Sturm sequences for a biaxial spin 4 in a field

A spin 4 has H = D(Sᶻ)² + bSᶻ + g[(S⁺)² + (S⁻)²]/2, in the sector of even Sᶻ. Enclose the two lowest levels E₀ and E₁ for
  (a) D = 3, b = 2, g = 1
  (b) D = −2, b = −1, g = 1
  (c) D = 1, b = 1, g = 3
  (d) D = 1, b = −1, g = 3

Bounds are rounded outwards (lower ones down, upper ones up), and square roots are rounded up. Percentages come from the rounded numbers as printed, and are rounded up.

(a) In the states with Sᶻ = 2k − 4, for k = 0 to 4, H is tridiagonal, and the squared element from k to k + 1 is cₖ = g²(k + 1)(2k + 1)(4 − k)(7 − 2k). The diagonal is d = (40, 8, 0, 16, 56), and c = (28, 90, 90, 28). With √c ≤ (5.3, 9.5, 9.5, 5.3), Gershgorin gives E₀ ≥ −19. Gaussian elimination writes H − E as a sum of squares, weighted by the pivots q₀ = d₀ − E and qₖ₊₁ = dₖ₊₁ − E − cₖ/qₖ. By Sylvester's law of inertia, as many are negative as there are levels below E. They are exact fractions, shown rounded:
E | pivots (rounded) | levels below E
−9.1 | 49.10, 16.53, 3.66, 0.48, 6.52 | 0
−9 | 49.00, 16.43, 3.52, −0.56, 115.40 | 1
10.2 | 29.80, −3.14, 18.47, 0.93, 15.57 | 1
10.3 | 29.70, −3.24, 17.45, 0.54, −5.81 | 2
So −9.1 < E₀ < −9 and 10.2 < E₁ < 10.3. E₁ − E₀ is 19.3 to within 0.6%.

(b) The diagonal is d = (−28, −6, 0, −10, −36), and c = (28, 90, 90, 28). With √c ≤ (5.3, 9.5, 9.5, 5.3), Gershgorin gives E₀ ≥ −41.3.
E | pivots (rounded) | levels below E
−37.2 | 9.20, 28.16, 34.00, 24.55, 0.06 | 0
−37.1 | 9.10, 28.02, 33.89, 24.44, −0.05 | 1
−29.5 | 1.50, 4.83, 10.88, 11.23, −8.99 | 1
−29.4 | 1.40, 3.40, 2.93, −11.32, −4.13 | 2
So −37.2 < E₀ < −37.1 and −29.5 < E₁ < −29.4. E₁ − E₀ is 7.7 to within 1.3%.

(c) The diagonal is d = (12, 2, 0, 6, 20), and c = (252, 810, 810, 252). With √c ≤ (15.9, 28.5, 28.5, 15.9), Gershgorin gives E₀ ≥ −57.
E | pivots (rounded) | levels below E
−41 | 53.00, 38.25, 19.82, 6.13, 19.92 | 0
−40 | 52.00, 37.15, 18.20, 1.49, −108.96 | 1
−8 | 20.00, −2.60, 319.54, 11.47, 6.02 | 1
−7 | 19.00, −4.26, 197.00, 8.89, −1.35 | 2
So −41 < E₀ < −40 and −8 < E₁ < −7. E₁ − E₀ is 33 to within 3.1%.

(d) The diagonal is d = (20, 6, 0, 2, 12), and c = (252, 810, 810, 252). With √c ≤ (15.9, 28.5, 28.5, 15.9), Gershgorin gives E₀ ≥ −57.
E | pivots (rounded) | levels below E
−41 | 61.00, 42.87, 22.11, 6.36, 13.36 | 0
−40 | 60.00, 41.80, 20.62, 2.72, −40.59 | 1
−8 | 28.00, 5.00, −154.00, 15.26, 3.49 | 1
−7 | 27.00, 3.67, −213.91, 12.79, −0.71 | 2
So −41 < E₀ < −40 and −8 < E₁ < −7. E₁ − E₀ is 33 to within 3.1%.